Quantum free energy of a pure quartic well at T = 1/2

With ħ and Boltzmann's constant 1, H = p²/2 + V on the whole line, and V = (1/4)x⁴. Bound F = −T ln Z, where Z = tr e^(−H/T).

Bounds are rounded outwards (lower ones down, upper ones up), and the gaps between them come from the printed numbers, unless stated otherwise.

Take a Gaussian state centred at 0 with variances 1/2 in x and 3/4 in p. By Wick, ⟨x⁴⟩ = 3/4, so ⟨H⟩ = 3/8 + 3/16 = 9/16. The variances' product is (n + ½)² = 3/8, and that Bose occupation n gives the entropy S = (n + 1)ln(n + 1) − n ln n ≈ 0.3641. Any state has ⟨H⟩ − TS ≥ F (Gibbs–Bogoliubov), so F ≤ 0.3805.

Oscillator states |n⟩ of frequency 5/4 have ⟨H⟩ = (6/25)n² + (173/200)n + 173/400, whose lowest values are 0.433, 1.538, 3.123, 5.188, 7.733. By Peierls's inequality their Boltzmann factors sum to at most Z, so all those with n ≤ 39 together give F ≤ 0.3784.

From below, V = (3/8)x² − 9/64 + P with P = (1/4)(x² − 3/4)² ≥ 0. Dropping P lowers every level, and leaves a harmonic well with floor −9/64 and ω² = 3/4. The floor plus T ln(2 sinh(ω/2T)), about −0.14063 + 0.33566, gives F ≥ 0.1950.

Golden–Thompson, tr e^(A+B) ≤ tr e^A e^B, puts F above its classical value: Z ≤ √(T/2π) ∫e^(−V/T). The first factor is 0.282095, and interval arithmetic puts the integral at most 2.156, so F ≥ 0.2486. Keeping ω²x²/2 with the kinetic energy, for ω = 1, Mehler's kernel gives Z ≤ √(ω/(2π sinh(ω/T))) ∫exp((κx² − V)/T) with κ = ω²/2 − Tω tanh(ω/2T) ≈ 0.1192. The first factor is 0.2095, and with κ unrounded the integral is at most 2.436, so F ≥ 0.3363.

Jensen's inequality for paths about their centroid (Feynman–Hibbs) smears V with variance 1/(12T) = 1/6 into (1/4)x⁴ + (1/4)x² + 1/48. The same formula then bounds Z from below, with an integral of at least 1.67756, so F ≤ 0.3741. Binding paths to their centroid with frequency ω = 4/3 (Feynman–Kleinert) cuts the variance to v = (T/ω²)(u coth u − 1) ≈ 0.14975, where u = ω/2T, and adds T ln(sinh u/u) − ω²v/2 ≈ 0.00713. The potential is then about 0.25x⁴ + 0.2246x² + 0.02395. Unrounded, it gives an integral of at least 1.69879, so F ≤ 0.3678.

Another split, picked for its gap in a larger basis, is V = (3/2)x² − 9/4 + P with P = (1/4)(x² − 3)². Now keep P, and let Π project on the harmonic well's lowest states. The levels of ΠHΠ bound F from above. Replacing P by the smaller PΠ(ΠPΠ)⁻¹ΠP (Bazley–Fox) bounds it from below, and changes only finitely many harmonic levels, so the rest sum exactly. Gaps are relative to the estimated mean energy above V's minimum, Δ ≈ 0.546.
states | F ≥ | F ≤ | gap/Δ | time
2 | 0.324 | 0.445 | 22% | <0.01 s
4 | 0.3637 | 0.3656 | 0.35% | <0.01 s
6 | 0.36397 | 0.36465 | 0.12% | <0.01 s
8 | 0.364056 | 0.364089 | 0.0060% | <0.01 s
12 | 0.3640621 | 0.3640631 | 0.00018% | <0.01 s
With 8 states the first levels lie in [0.4208, 0.4209], [1.5078, 1.5081], [2.9587, 2.9594], [4.620, 4.623], [6.43, 6.53]. With the first split, 12 states would leave an unrounded gap of 0.021% of Δ.

These are the bounds on F over a range of temperatures, with each simple method's parameters chosen anew.
T | harmonic: F ≥ | classical: F ≥ | Mehler: F ≥ | 12 states | Gaussian: F ≤ | Peierls: F ≤ | Hibbs: F ≤ | Kleinert: F ≤
2 | −1.513 | −1.085 | −1.042 | [−1.026, −1.025] | −0.935 | −0.973 | −1.024 | −1.025
1 | −0.209 | −0.023 | 0.038 | [0.060, 0.061] | 0.102 | 0.087 | 0.064 | 0.062
1/2 | 0.195 | 0.248 | 0.336 | [0.364, 0.365] | 0.381 | 0.379 | 0.375 | 0.368
1/4 | 0.287 | 0.254 | 0.384 | [0.417, 0.418] | 0.428 | 0.428 | 0.459 | 0.425
1/8 | 0.296 | 0.192 | 0.370 | [0.420, 0.421] | 0.430 | 0.430 | 0.640 | 0.429